Testing a 2-RDM bound against second-order perturbation theory: 6 electrons in 6 orbitals of the molecule S=C1NO1 with its S–C bond stretched to 2.55 Å

The molecule CHNOS (SMILES S=C1NO1), with its S–C bond stretched from 1.58 to 2.55 Å. Bond lengths in Å: N–H 1.02. We keep 6 electrons in 6 localized RHF/6-31G* orbitals, and freeze the other 32. Filled in the mean field: 1 = σ(N–H), 2 = sp(N), 3 = sp(C). Empty: 4 = p(S), 5 = p(C), 6 = σ*(N–H).

H = Σ h_pq E_pq + ½ Σ (pq|rs)(E_pq E_rs − δ_qr E_ps), where E_pq = a_p†a_q + b_p†b_q, and a and b annihilate up and down electrons. Our bounds are for this finite model, defined by these rounded integrals, with h_pq = h_qp, (pq|rs) = (qp|rs) = (rs|pq) and all others zero. Repulsion integrals under 5 were replaced by their mean field. All energies are in millihartree.
h11 = −3208, h22 = −2951, h33 = −2260, h44 = −1161, h55 = −2092, h66 = −2089, h12 = −170, h13 = 33, h15 = −64, h16 = −368, h23 = 13, h25 = 92, h26 = −33, h34 = 244, h35 = 3, h36 = 3, h45 = −1, h56 = −9
(11|11) = 775, (11|22) = 519, (11|33) = 246, (11|44) = 148, (11|55) = 308, (11|66) = 676, (22|22) = 753, (22|33) = 260, (22|44) = 154, (22|55) = 336, (22|66) = 484, (33|33) = 621, (33|44) = 317, (33|55) = 516, (33|66) = 228, (44|44) = 456, (44|55) = 246, (44|66) = 141, (55|55) = 569, (55|66) = 282, (66|66) = 660
(12|12) = 31, (15|15) = 12, (16|16) = 167, (25|25) = 29, (26|26) = 31, (34|34) = 54, (35|35) = 77, (45|45) = 8, (56|56) = 5
(11|12) = 27, (11|13) = −11, (11|15) = 57, (11|16) = 60, (11|25) = −37, (11|26) = 38, (11|34) = −33, (11|35) = −10, (11|36) = −6, (11|56) = 19, (22|12) = 29, (22|13) = −6, (22|15) = 24, (22|16) = 139, (22|23) = −5, (22|25) = −91, (22|26) = −5, (22|34) = −36, (22|35) = 9, (22|56) = 24, (33|12) = −16, (33|15) = −27, (33|16) = 28, (33|25) = 42, (33|26) = −12, (33|34) = −105, (33|36) = 10, (44|12) = −6, (44|15) = −9, (44|16) = 11, (44|25) = 15, (44|34) = 40, (55|12) = −20, (55|15) = −27, (55|16) = 45, (55|25) = 40, (55|26) = −17, (55|34) = −98, (55|36) = 6, (66|12) = 18, (66|13) = −8, (66|15) = 47, (66|25) = −38, (66|26) = 32, (66|34) = −29, (66|35) = −8, (66|36) = −5, (66|56) = 12
(12|16) = 14, (12|25) = −7, (12|26) = 25, (13|35) = −7, (15|16) = 8, (15|25) = −10, (15|34) = 7, (16|25) = −20, (16|26) = −5, (16|34) = −7, (16|56) = 21, (23|35) = 11, (25|34) = −10, (25|56) = −6, (35|45) = −24

To see why a bound on the energy E of the lowest singlet is loose, we weaken the correlation. Let F = Σ ε_p n_p, where ε is the diagonal of the Fock matrix, and replace H by F + λ(H − F). Does the bound get the energy right to second order in λ, and which conditions make it do so? The variational 2-RDM (two-electron reduced density matrix) lower bound, or bootstrap, is a semidefinite program. Its unknowns are the one- and two-body moments (expectation values), and it minimizes ⟨H⟩ under conditions that the true state meets. The moments that it finds, the minimizer, need not be those of any state. They can be taken real, and averaged over spin rotations. We start with the sum rules ⟨N⟩ = 6, ⟨E_pq N⟩ = 6⟨E_pq⟩ and ⟨S²⟩ = 0, and with ⟨O†O⟩ ≥ 0 for every O that removes two electrons (the P condition), adds two (Q) or moves one (G). At each step we try further conditions, shortlist them by their results, and from that list keep the cheapest that gains at least two thirds as much as the best, as λ → 0 when we aim at weak coupling and otherwise at λ = 1.

For orbital 1, say, n1 = E11, m1 = 2 − n1, S1 is its spin, and z1, s1 and d1 project on zero, single and double occupation. A configuration lists the number of electrons in each orbital. The upper bound comes from a trial state, here the lowest singlet eigenvector, at −10679.295. Its main configurations, with their weights rounded down, are 222000 97.6%, 220020 0.98%, 022002 0.74%, 220200 0.20%, 211110 0.09%, 112011 0.05%. Numbers are computed in floating point unless they are called proved. Proved bounds are rounded outwards. Unproved energies and gains can be off by 1 in their last digit, as we round them so that they add up. Working uses the printed numbers, an expectation value given without working uses the unrounded moments, and a 0 may be a small number rounded.

The ε_p = h_pp + Σ_i [2(pp|ii) − (pi|pi)], summed over filled i, are −934, −671, −627, 23, 110 and 489. The mean-field determinant has ⟨H⟩ = −10651.
Second-order perturbation theory lowers the energy by λ² times the sum over excitations of a squared matrix element divided by the rise in F. That is 167²/2846 ≈ 9.80 for 11→66, 77²/1474 ≈ 4.02 for 33→55, 54²/1300 ≈ 2.24 for 33→44, 4·20²/2204 ≈ 0.73 for 12→56, 29²/1562 ≈ 0.54 for 22→55, 31²/2320 ≈ 0.41 for 22→66, 4·10²/1431 ≈ 0.28 for 23→45, 4·7²/1694 ≈ 0.12 for 13→45 and 0.36 for the rest, which add up to 18.50.

At λ = 1, ½ and ¼, the lowest singlet's energy less the determinant's, divided by λ², is −28.295, −22.099 and −20.089. The gaps that P, Q and G leave, divided by λ², are 1.929, 0.959 and 0.802. Their limit as λ → 0 comes from another semidefinite program, for the first- and second-order changes in the moments, and is 0.712. It isn't zero, so P, Q and G get even the second-order energy wrong.

Step 1. We aim at weak coupling, and look at λ = ¼, with the lowest eigenvector there as the trial state. We show a few of the moments, rounded, in units of 10⁻⁶. We mostly pick ones that differ a lot from the trial state's, or that a test below depends on.
moment | meaning | trial state | minimizer
z3 | sp(C) empty | 331 | 336
m1m3 | holes in σ(N–H) times holes in sp(C) | 9 | 413
m3n6 | holes in sp(C) times electrons in σ*(N–H) | 4 | 418
n5n6 | electrons in p(C) times electrons in σ*(N–H) | 25 | 400
S3·S4 | spin correlation of sp(C) and p(S) | −18 | −28
E62² | a pair from sp(N) to σ*(N–H) | −6960 | −9792
E51E43 | electrons from σ(N–H) to p(C) and from sp(C) to p(S) | −4720 | −10608
Against the trial state, the minimizer changes the terms of H that move no electrons by +0.049. Among the others, it saves most on moving a pair from sp(N) to σ*(N–H) (−0.022), then two electrons from σ(N–H) and sp(C) to p(S) and p(C) (−0.021), then two electrons from σ(N–H) and sp(N) to p(C) and σ*(N–H) (−0.019).
With K = n4 + n5 + n6 electrons excited, ⟨K(K − 1)⟩/⟨K⟩ would be 1 for double excitations alone. It is 1.00 in the trial state and 1.84 in the minimizer, whose excitations come in larger bunches.

To leading order, a double excitation's probability is the square of its amplitude, the moment that moves two electrons from given filled to given empty spin orbitals. So the sum of those squares, divided by half the number of excited electrons, should be at most 1 to that order. It is 0.999 in the trial state and 1.056 in the minimizer, which gets more amplitude than it pays for in excited electrons.

To find the numbered tests, we scan thousands of simple inequalities at the minimizer, and pick a few that it breaks, favouring short ones with a large estimated gain.

(1) The spin of p(S) can couple to sp(C) only while that holds one electron, and S3·S4 is −¾ in a singlet and ¼ in a triplet. So S3·S4 ≥ −¾ s3.
⟨¾ s3 + S3·S4⟩ = ¾(22) + (−28) = −11.5, which is impossible. The trial state gives 0.3.

(2) W = 3 S3·S4 + S3·S6 vanishes unless sp(C) has an unpaired electron. If only orbital 4 has one too, W ≥ −9/4, and if only 6 has, W ≥ −¾. If both have, W is 1 in the quartet and −1 ± ½√7 in the doublets. So, rounding down, W ≥ −(19/8) s3.
⟨(19/8) s3 + 3 S3·S4 + S3·S6⟩ = (19/8)(22) + 3(−28) + (−10) ≈ −42, which is impossible. The trial state gives 3.9.

Erdahl's T1 condition is ⟨O†O + OO†⟩ ≥ 0 for any sum O of products of three annihilators. The three-body terms cancel. T2 is like T1, but for products of a creator followed by two annihilators. T2′ extends T2 by letting each of its two squares add its own single annihilators, on any of the same orbitals, to O. Three sets in braces give the orbitals for each of O's three factors. Doublet or quartet limits O to that spin. We can ask that a few orbitals have a positive reduced density matrix, with only the electron numbers and spins that the other orbitals can complete. Its higher moments are new unknowns, shared with any other condition on those orbitals.
A condition's cost is its number of Lagrange multipliers: one for an equation or inequality, and r(r + 1)/2 for each spin block with r rows, which makes 2034 for P, Q and G.
Several candidates are chosen in advance, with each factor on all the filled or all the empty orbitals. They include two blocks of T2′ that we already expect, together, to get the second order right. To search for good orbitals for another condition, we estimate the gains of many choices at the λ that we look at, solve with up to three of the most promising, and list the best at that λ. Other candidates may just take the orbitals of a numbered test. In all we solve with 19 conditions, and list 13.
condition | cost | gap/λ² at 1 | at ½ | at ¼ | as λ → 0
density matrix of {3,4} | 15 | 1.891 | 0.917 | 0.741 | 0.643
density matrix of {3,4,6} | 105 | 1.887 | 0.915 | 0.739 | 0.641
quartet T1 | 210 | 1.291 | 0.719 | 0.617 | 0.583
T1 on {1,2,3}{1,2,3}{4,5,6} | 423 | 1.278 | 0.562 | 0.434 | 0.381
T2 on {1,2,3}†{4,5,6}{4,5,6} | 423 | 1.929 | 0.959 | 0.802 | 0.712
quartet T2 on {2,4,5,6}†{1,3,5,6}{2,3,5,6} | 820 | 1.654 | 0.661 | 0.453 | 0.352
T2′ on {1,2,3}†{4,5,6}{4,5,6} | 825 | 1.698 | 0.527 | 0.276 | 0.128
T2′ on {4,5,6}†{1,2,3}{1,2,3} | 825 | 1.660 | 0.473 | 0.223 | 0.073
density matrix of {1,2,5,6} | 860 | 0.595 | 0.172 | 0.084 | 0.035
T2′ on {1,2,5,6}†{2,6}{1,2,6} | 898 | 1.524 | 0.648 | 0.495 | 0.442
T1 on {5,6}{1,2,3}{1,2,3,4,5,6} | 1023 | 0.809 | 0.464 | 0.409 | 0.391
T2′ on {1,2,3}†{4,5,6}{4,5,6} plus T2′ on {4,5,6}†{1,2,3}{1,2,3} | 1650 | 1.561 | 0.431 | 0.180 | 0.000
T2 on {4,5,6}†{1,2,3}{4,5,6} | 1863 | 1.681 | 0.609 | 0.418 | 0.373
The cheapest that gets the second order right, to these digits, is T2′ on {1,2,3}†{4,5,6}{4,5,6} plus T2′ on {4,5,6}†{1,2,3}{1,2,3}. We keep T2′ on {4,5,6}†{1,2,3}{1,2,3}.

Step 2. We aim at weak coupling, and look at λ = ¼, with the lowest eigenvector there as the trial state.
moment | meaning | trial state | minimizer
m1m3 | holes in σ(N–H) times holes in sp(C) | 9 | 630
m2n6 | holes in sp(N) times electrons in σ*(N–H) | 74 | 126
m3n6 | holes in sp(C) times electrons in σ*(N–H) | 4 | 625
n5n6 | electrons in p(C) times electrons in σ*(N–H) | 25 | 662
E52² | a pair from sp(N) to p(C) | −9371 | −10040
⟨K(K − 1)⟩/⟨K⟩ is 2.10, against 1.00 in the trial state.

The ratio of squared amplitudes to excited pairs is now 0.999.

(3) This tests the amplitude for moving two electrons from σ(N–H) and p(C) to sp(N) and σ*(N–H) with the T2 operators u = E65a3, v = E12a3 and w = E56a3, writing (u,v) for ⟨u†v + vu†⟩.
(u,u) = ⟨n5 − ½ m3n5 + ½ m3n6 − ½ n5n6 − 2 S5·S6⟩ = 564 − ½(1048) + ½(625) − ½(662) − 2(−1) = 23.5
(v,v) = ⟨m1 − ½ m1m2 − ½ m1m3 + ½ m2m3 − 2 S1·S2⟩ = 549 − ½(44) − ½(630) + ½(146) − 2(−6) = 297
(w,w) = ⟨n6 + ½ m3n5 − ½ m3n6 − ½ n5n6 − 2 S5·S6⟩ = 571 + ½(1048) − ½(625) − ½(662) − 2(−1) = 453.5
(u,v) = ⟨E21E65⟩ = 107
(u,w) = ⟨E65²⟩ = 107
(v,w) = ⟨E12E65⟩ = 24
For O = 5u − 2v − w, (O,O) = 25(23.5) + 4(297) + 453.5 − 20(107) − 10(107) + 4(24) = −885, which is impossible. The trial state gives 2654.

(4) An odd number of electrons in σ(N–H), sp(N) and σ*(N–H) leaves a net spin. With Y = m1 + m2 − n6 − 1 and T = S1 − S2 + S6, Y + 2Tz is odd, so its square is at least 1, and averaging over rotations gives 3Y² + 4T² ≥ 3.
⟨Y²⟩ = ⟨1 − m1 − m2 + 3 n6 + 2 z1 + 2 z2 + 2 d6 + 2 m1m2 − 2 m1n6 − 2 m2n6⟩ = 1000000 − 549 − 132 + 3(571) + 2(261) + 2(41) + 2(271) + 2(44) − 2(1067) − 2(126) = 999880
⟨T²⟩ = ⟨¾ s1 + ¾ s2 + ¾ s6 − 2 S1·S2 + 2 S1·S6 − 2 S2·S6⟩ = ¾(28) + ¾(50) + ¾(29) − 2(−6) + 2(−19) − 2(6) ≈ 42
⟨3Y² + 4T² − 3⟩ = 3(999880) + 4(42) − 3000000 = −192, which is impossible. The trial state gives 75.

Braces limit O to some orbitals.
We solve with 14 conditions, and list 8.
condition | cost | gap/λ² at 1 | at ½ | at ¼ | as λ → 0
(4) for every choice of orbitals | 60 | 1.452 | 0.445 | 0.209 | 0.073
T2 on {1,5,6}†{3}{2,5,6} | 216 | 1.609 | 0.462 | 0.219 | 0.073
T2 on {1,5,6} | 423 | 1.570 | 0.431 | 0.204 | 0.070
T2′ on {1,2,3}†{4,5,6}{4,5,6} | 825 | 1.561 | 0.431 | 0.180 | 0.000
T1 on {2,5}{2,3,4,6}{1,3,4,5,6} | 1264 | 0.612 | 0.230 | 0.119 | 0.067
quartet T2 on {1,2,4,5,6} | 1275 | 1.204 | 0.336 | 0.152 | 0.044
T2′ on {1,2,5}†{2,5,6}{1,2,5,6} | 1602 | 1.321 | 0.341 | 0.153 | 0.028
T2 on {1,2,3}†{1,2,3}{4,5,6} | 1863 | 1.552 | 0.444 | 0.207 | 0.059
The cheapest that gets the second order right, to these digits, is T2′ on {1,2,3}†{4,5,6}{4,5,6}. We keep T2′ on {1,2,3}†{4,5,6}{4,5,6}.

Step 3. We aim at full strength, and look at λ = 1. The unit is now 10⁻⁴.
moment | meaning | trial state | minimizer
m2n6 | holes in sp(N) times electrons in σ*(N–H) | 22 | 63
m3n5 | holes in sp(C) times electrons in p(C) | 413 | 468
m3n6 | holes in sp(C) times electrons in σ*(N–H) | 7 | 216
n5n6 | electrons in p(C) times electrons in σ*(N–H) | 11 | 237
E21 | an electron from σ(N–H) to sp(N) | 35 | 51
Against the trial state, the minimizer changes the terms of H that move no electrons by +3.09. Among the others, it saves most on moving an electron from σ(N–H) to sp(N) (−0.53), then a pair from sp(N) to σ*(N–H) (−0.52), then a pair from sp(C) to p(S) (−0.47).
⟨K(K − 1)⟩/⟨K⟩ is 2.04, against 1.02 in the trial state.

(5) X = n4 + n5 − m3, the electrons in sp(C), p(S) and p(C) less 2, takes integer values, so X² ≥ X.
⟨X⟩ = ⟨n4 + n5 − m3⟩ = 81 + 269 − 277 = 73
⟨X²⟩ = ⟨m3 + n4 + n5 + 2 z3 + 2 d4 + 2 d5 − 2 m3n4 − 2 m3n5 + 2 n4n5⟩ = 277 + 81 + 269 + 2(127) + 2(27) + 2(119) − 2(140) − 2(468) + 2(50) = 57
⟨½X(X − 1)⟩ = ½(57) − ½(73) = −8, which is impossible. The trial state gives 7.9.

(6) An odd number of electrons in σ(N–H), sp(N) and σ*(N–H) leaves a net spin. With Y = m1 + m2 − n6 − 1 and T = S1 + S2 + S6, Y + 2Tz is odd, so 3Y² + 4T² ≥ 3.
⟨Y²⟩ = ⟨1 − m1 − m2 + 3 n6 + 2 z1 + 2 z2 + 2 d6 + 2 m1m2 − 2 m1n6 − 2 m2n6⟩ = 10000 − 182 − 72 + 3(181) + 2(80) + 2(16) + 2(86) + 2(25) − 2(333) − 2(63) = 9911
⟨T²⟩ = ⟨¾ s1 + ¾ s2 + ¾ s6 + 2 S1·S2 + 2 S1·S6 + 2 S2·S6⟩ = ¾(22) + ¾(40) + ¾(10) + 2(−11) + 2(−6) + 2(3) = 26
⟨3Y² + 4T² − 3⟩ = 3(9911) + 4(26) − 30000 = −163, which is impossible. The trial state gives 7.1.

We solve with 8 conditions, and list 7.
condition | cost | gap/λ² at 1 | at ½ | at ¼ | as λ → 0
(5) for every choice of orbitals | 20 | 1.522 | 0.427 | 0.178 | 0.000
density matrix of {1,2,6} | 105 | 1.177 | 0.282 | 0.108 | 0.000
T2 on {1,2,3}†{1,2,3}{4,5,6} | 1863 | 1.495 | 0.416 | 0.173 | 0.000
T2 on {4,5,6}†{1,2,3}{4,5,6} | 1863 | 1.460 | 0.381 | 0.154 | 0.000
T2′ on {1,3,5,6}†{3,5,6}{1,3,5,6} | 2646 | 1.260 | 0.362 | 0.151 | 0.000
all of T1 | 2695 | 0.226 | 0.053 | 0.019 | 0.000
quartet T2 on {1,2,3,5,6}†{1,3,4,5,6}{2,3,4,5,6} | 2850 | 0.771 | 0.233 | 0.092 | 0.000
We keep all of T1.

Step 4. We aim at full strength, and look at λ = 1. The unit is now 10⁻⁵.
moment | meaning | trial state | minimizer
m1m3 | holes in σ(N–H) times holes in sp(C) | 90 | 639
m3n6 | holes in sp(C) times electrons in σ*(N–H) | 70 | 665
n5n6 | electrons in p(C) times electrons in σ*(N–H) | 106 | 631
E43 | an electron from sp(C) to p(S) | 1926 | 2025
E61E52 | electrons from σ(N–H) to σ*(N–H) and from sp(N) to p(C) | 4688 | 4914
Against the trial state, the minimizer changes the terms of H that move no electrons by +0.547. Among the others, it saves most on moving an electron from sp(C) to p(S) (−0.116), then two electrons from σ(N–H) and sp(N) to p(C) and σ*(N–H) (−0.091), then a pair from sp(C) to p(S) (−0.083).
⟨K(K − 1)⟩/⟨K⟩ is 1.28, against 1.02 in the trial state.

We solve with 7 conditions, and list 5.
condition | cost | gap/λ² at 1 | at ½ | at ¼ | as λ → 0
T1 on {1,2,3}{4,5,6}{4,5,6} | 423 | 0.226 | 0.053 | 0.019 | 0.000
density matrices of {1,2,5,6} and {3,4,5,6} | 1720 | 0.139 | 0.021 | 0.004 | 0.000
T2 on {4,5,6}†{1,2,3}{4,5,6} | 1863 | 0.224 | 0.051 | 0.018 | 0.000
T2 on {2,3,4,5}†{3,4,5}{1,2,3,4,5} | 4236 | 0.221 | 0.052 | 0.018 | 0.000
doublet T2 on {1,2,4,5,6}†{1,2,6}{2,3,5,6} | 5050 | 0.210 | 0.051 | 0.018 | 0.000
We keep the density matrices of {1,2,5,6} and {3,4,5,6}.

At λ = 1 the gap is now 0.139, and the error in the second-order energy has gone from 0.712 to 0.000. Leaving out each addition in turn would lose 0.000, 0.000, 0.140 and 0.087 at λ = 1. For comparison, P, Q and G would leave 0.242 with all of T1 at a cost of 2695, or 0.012 with all of T2′ at a cost of 30201.

For the conditions that we kept, the Lagrange multipliers write H as a constant plus terms with nonnegative expectation values (a sum-of-squares certificate, too long to print). Rounding them and the trial state, checking in exact arithmetic and rounding the result outwards proves −10679.435 ≤ E ≤ −10679.295.
Evaluating the certificate in the trial state shows where the remaining gap is, rounded so as to add up: 0.009 in P, 0.005 in Q, 0.047 in G, 0.063 in all of T1 and 0.015 in the density matrices of {1,2,5,6} and {3,4,5,6}. The other conditions have under 0.001 each.